The Hartree–Fock weight in [OCHCHCHO]⁻, from energy moments

C₃H₃O₂⁻ is the planar all-trans zigzag O–CH–CH–CH–O, numbered 1 to 5 in that order. Its chain bonds lie in the yz plane at ±30° to +y, with the even atoms towards +z, and all its angles are 120°. Its bonds, and their symmetric copies, are O1–C2 = 1.25, C2–C3 = 1.42 and C–H = 1.09 Å. Ĥ is the Coulomb Hamiltonian of 6 π electrons (32 more are frozen) in 5 orbitals: π₁² π₂² π₃² of Hartree–Fock (RHF) in cc-pVDZ, and the 2 virtual π combinations closest to the STO-3G space. Its rounded integrals define a finite-basis problem, not the continuum one. Energies are in mEh, with totals counted from E(RHF) = −265.079 Eh. The Fock levels are π₁ −335 (23% each on O1 and O5), π₂ −296 (34% each on O1 and O5), π₃ −97 (54% on C3), π₄ 415 (35% each on C2 and C4) and π₅ 580 (32% on C3). Percentages are uncertified weights of orbitals on atoms and, below, of vectors in excitations i → a of the RHF determinant (only the largest are listed).

ψ is the lowest of 28 ¹A₁ states (in C₂v), with energy E₀. Bound w = |⟨Φ|ψ⟩|², for the RHF determinant Φ, from its Lanczos coefficients a_k (diagonal) and b_k, which encode its energy moments, and a sharp floor under the second level. Bounds are rounded outwards. Widths are taken from the printed bounds; other table entries, intermediate steps and diagnostics use unrounded values.

As exceptions, (V/D)², the share of the variance and the share of the slack come from the printed numbers.

The second ¹A₁ level (50% π₃ → π₅), rounded down, is β = 348. A verified Cholesky factorization of Ĥ − β plus a rank-one term proves that only ψ lies below it (this step needs the whole matrix, and is not timed below). So w is Φ's whole weight below 348. These are the heaviest excitations in ψ, each with the norm V and mean energy D of its part of ĤΦ, and the first-order weight (V/D)² (all uncertified):
excitation | coupling V | energy D | (V/D)² | weight in ψ
π₁ π₂ → π₄ π₅ | 103 | 1453 | 0.0050 | 0.010
π₂² → π₄² | 79 | 979 | 0.0065 | 0.0063
π₃² → π₄² | 64 | 659 | 0.0094 | 0.0057
π₃² → π₅² | 72 | 855 | 0.0071 | 0.0049
π₁² → π₄² | 67 | 1000 | 0.0045 | 0.0038

Their V² make up 80% of the variance, b₁² = 195.19². With a₁ = 0, Cantelli's inequality gives w ≥ 348²/(348² + 195.19²) ≈ 0.760. Next, a₂ = 1034.23, so the Ritz values are 517.115 ∓ √(517.115² + 195.19²) = −35.61 and 1069.84. As E₀ is below the first, averaging (Ĥ − 1069.84)² in Φ gives w ≤ (195.19² + 1069.84²)/1105.45² ≈ 0.968 (Gauss). For the other side, the pivots of the Lanczos matrix minus β start from d₁ = −348, with d₂ = 1034.23 − 348 + 195.19²/348 = 795.7. Closing the chain with a* = β + b₂²/d₂ = 348 + 287.36²/795.7 = 451.8 makes β an eigenvalue, with the levels −41.9, 348 and 1179.9 (Gauss–Radau) and the lowest eigenvector (1, −0.2148, 0.1250). No spectrum with these moments has less weight below β (Chebyshev–Markov–Stieltjes), so w ≥ 1/(1 + 0.2148² + 0.1250²) ≈ 0.941.

Repeating this for 6 steps (0.4 ms to find a_k and b_k), the lowest levels also enclose E₀ (Lehmann, Ritz). The last column uses the uncertified w = 0.95813:
k | a_k | b_k | d_k | a* | E₀ ≥ | E₀ ≤ | w ≥ | w ≤ | width/(1 − w)
1 | 0 | 195 | −348 | 239 | −109.5 | 0 | 0.760 | 1 | 5.7
2 | 1034 | 287 | 796 | 452 | −42.0 | −35.6 | 0.941 | 0.968 | 0.64
3 | 1435 | 784 | 983 | 974 | −39.0 | −37.5 | 0.9552 | 0.9631 | 0.19
4 | 1428 | 524 | 455 | 951 | −38.63 | −38.32 | 0.9572 | 0.9595 | 0.055
5 | 1471 | 385 | 520 | 634 | −38.534 | −38.495 | 0.95795 | 0.95832 | 0.0088
6 | 1418 | 575 | 784 | 770 | −38.5182 | −38.5113 | 0.958105 | 0.958184 | 0.0019

At k = 3, 37% of the slack is in the lower bound, whose spectrum puts 0.015 at 348. The true second level has 0.0017, and the heaviest excited levels have 0.0065 at 410 (50% π₂ → π₄), 0.0049 at 985 (25% π₃² → π₅²) and 0.019 at 1047 (27% π₂² → π₄²), uncertified. Lowering β to 155 or 39 would leave w ≥ 0.938 or 0.849. Knowing E₀ = −38.52 would give Eckart's w ≥ 348/386.52 ≈ 0.900, and Gordon's w ≤ 1/(1 + (38.52/195.19)²) ≈ 0.963, and then [0.9555, 0.9595] at k = 2, [0.95755, 0.95833] at k = 3 and [0.95798, 0.95816] at k = 4.

Varying O1–C2, with new orbitals each time:
O1–C2 | b₁ | a₂ | b₂ | β | w ≥ (Cantelli) | w at k = 2 | w later | heaviest excitation
1.10 Å | 201 | 1190 | 283 | 417 | 0.810 | [0.957, 0.974] | [0.9667, 0.9709] at k = 3 | 0.91% π₁ π₂ → π₄ π₅
1.25 Å | 195 | 1034 | 287 | 348 | 0.760 | [0.941, 0.968] | [0.9572, 0.9595] at k = 4 | 1.0% π₁ π₂ → π₄ π₅
1.40 Å | 186 | 951 | 290 | 285 | 0.702 | [0.927, 0.966] | [0.9488, 0.9535] at k = 4 | 1.0% π₁ π₂ → π₄ π₅
1.50 Å | 176 | 929 | 289 | 256 | 0.679 | [0.925, 0.968] | [0.9489, 0.9505] at k = 5 | 0.96% π₁ π₂ → π₄ π₅

So w falls at each step up to 1.40 Å.